Seven strictly correlated electrons in a three-dimensional harmonic dot

In continuous three-dimensional space, seven electrons have the angle-averaged density ρ of oscillator orbitals of unit length, with four internal states. By radial nodes and angular momentum, the occupations are 4 in (0, 0) and 3 in (0, 1). Pairs at distance d repel with w = exp(−d/5)/d. V is the least mean repulsion of any plan, a joint distribution of the 7 positions with density ρ.

Bounds on V are rounded outwards (lower ones down, upper ones up), and percentages come from the printed numbers unless stated otherwise.

A first bound uses only ∫r²ρ = 4·1.5 + 3·2.5 = 13.5. As Σ_{i<j} d² = 7Σ|r_i|² − |Σr_i|², the mean d² of the 21 pairs is at most (1/3)·13.5 = 4.5, and since w is falling and convex in d², V is at least 21 times w at that d²: V ≥ 6.47.

Upper bounds. The mean number N(r) within r is 1, 2, … at r = 0.734, 0.967, 1.16, 1.35, 1.57, 1.85. Cut ρ into 1400 thin shells of equal weight, deal them into 200 equally likely configurations, optimize each one's angles and rotate it at random. Placing electrons at N(r) = t, 1 + t, 2 + t, … for 0 < t < 1 gives V ≤ 7.8448, the zigzag t, 2 − t, 2 + t, 4 − t, 4 + t, … gives 7.7977, and annealing the deal gives 7.7887 (8 s).

Lower bounds. Suppose w ≥ g = u(r) + u(r′) + Σ_{l≤L} K_l(r, r′) P_l(cos θ) at all radii and mutual angles θ, where each kernel K_l is positive semidefinite. Summed over all pairs and self-pairs, its term is a sum of squared multipole moments, which average at least those of ρ (zero for l > 0). So V ≥ 6∫ρu + ½∬ρρK₀ − ½Σ∫ρK_l(r, r). A semidefinite program finds g in 18 radial splines, and interval arithmetic checks it everywhere, lowering it slightly where needed. Gaps to the best plan are relative to its repulsion:
L | unknowns | V ≥ | gap | time | g at r = r′ = 1.3
0 | 171 | 5.4552 | 30% | 5 s | 0.229
1 | 342 | 7.5407 | 3.2% | 8 s | 0.372 + 0.200 cos θ
2 | 513 | 7.7784 | 0.13% | 8 s | 0.415 + 0.262 cos θ + 0.076 P₂
3 | 684 | 7.7814 | 0.094% | 10 s | 0.422 + 0.276 cos θ + 0.092 P₂ + 0.010 P₃
4 | 855 | no gain | 0.094% | 11 s | 0.422 + 0.276 cos θ + 0.092 P₂ + 0.010 P₃
Terms of g under 0.0005 in size are left out.

So 7.7814 ≤ V ≤ 7.7887. What follows is uncertified. In the best plan, multipole fluctuations account for 30% of the unrounded gap (l = 1), 4% (l = 2) and 13% (l = 3). The rest is any other l, w − g on the plan's pairs, and discretization.

The bound's derivative approximates the Kantorovich potential v = δV/δρ; a trap −v would balance the repulsion. The last three columns are averages over the best plan, for an electron at r and for the count within r:
r | N(r) | ρ | v − v(2.3) | outward force | distance to nearest neighbour | count's variance
0.41 | 0.20 | 0.66 | 2.22 | 0.87 | 1.3 | 0.16
0.61 | 0.61 | 0.59 | 2.01 | 1.1 | 1.4 | 0.24
0.8 | 1.25 | 0.50 | 1.76 | 1.4 | 1.3 | 0.19
0.94 | 1.87 | 0.43 | 1.57 | 1.4 | 1.3 | 0.44
1.1 | 2.67 | 0.34 | 1.34 | 1.4 | 1.4 | 0.55
1.2 | 3.20 | 0.29 | 1.20 | 1.4 | 1.4 | 0.44
1.3 | 3.73 | 0.24 | 1.06 | 1.3 | 1.4 | 0.24
1.4 | 4.24 | 0.20 | 0.926 | 1.3 | 1.5 | 0.20
1.6 | 5.14 | 0.13 | 0.678 | 1.2 | 1.6 | 0.43
1.8 | 5.85 | 0.074 | 0.455 | 1.1 | 1.6 | 0.39
2 | 6.35 | 0.039 | 0.256 | 0.94 | 1.8 | 0.25
2.3 | 6.76 | 0.013 | 0 | 0.79 | 1.9 | 0.18

How closely the rounded series for g follow w at r = r′ = 1.3:
θ | w | L = 1 | L = 2 | L = 4
15° | 2.753 | 0.565 | 0.736 | 0.779
30° | 1.299 | 0.545 | 0.689 | 0.722
45° | 0.824 | 0.513 | 0.619 | 0.638
60° | 0.593 | 0.472 | 0.537 | 0.544
75° | 0.460 | 0.424 | 0.452 | 0.453
90° | 0.377 | 0.372 | 0.377 | 0.376
105° | 0.321 | 0.320 | 0.317 | 0.317
120° | 0.283 | 0.272 | 0.275 | 0.277
150° | 0.241 | 0.199 | 0.236 | 0.237
180° | 0.229 | 0.172 | 0.229 | 0.228

Each program's dual is a relaxed pair distribution. In any plan 7 + 2⟨Σ_{i<j} P_l(cos θ)⟩ is a mean square, but these distributions need to keep it nonnegative only for l ≤ L:
l | L = 1 | L = 2 | L = 4 | plan
1 | 0.2 | 0.3 | 0.4 | 0.4
2 | −10 | 0.5 | 0.5 | 0.5
3 | 15 | −2.6 | 0.6 | 1.0
4 | 16 | 24 | 22 | 19
5 | −1.0 | 0.02 | 0.6 | 2.7
6 | 2.5 | 9 | 11 | 7

Some of the plan's configurations, as radii and angles from the outermost, with their repulsion before rounding:
1.8 at 0°, 1.6 at 99°, 1.4 at 94°, 1.3 at 91°, 1.2 at 86°, 1.0 at 176°, 0.33 at 35°: repulsion 7.90
1.9 at 0°, 1.8 at 106°, 1.6 at 99°, 1.2 at 85°, 1.0 at 81°, 0.99 at 172°, 0.48 at 56°: repulsion 7.85
2.0 at 0°, 1.9 at 115°, 1.4 at 95°, 1.3 at 89°, 0.96 at 75°, 0.88 at 169°, 0.57 at 54°: repulsion 7.80
2.6 at 0°, 1.6 at 113°, 1.4 at 98°, 1.3 at 88°, 1.1 at 76°, 0.75 at 168°, 0.64 at 34°: repulsion 7.67
2.0 at 0°, 2.0 at 117°, 1.7 at 104°, 1.1 at 81°, 0.88 at 72°, 0.87 at 167°, 0.71 at 66°: repulsion 7.76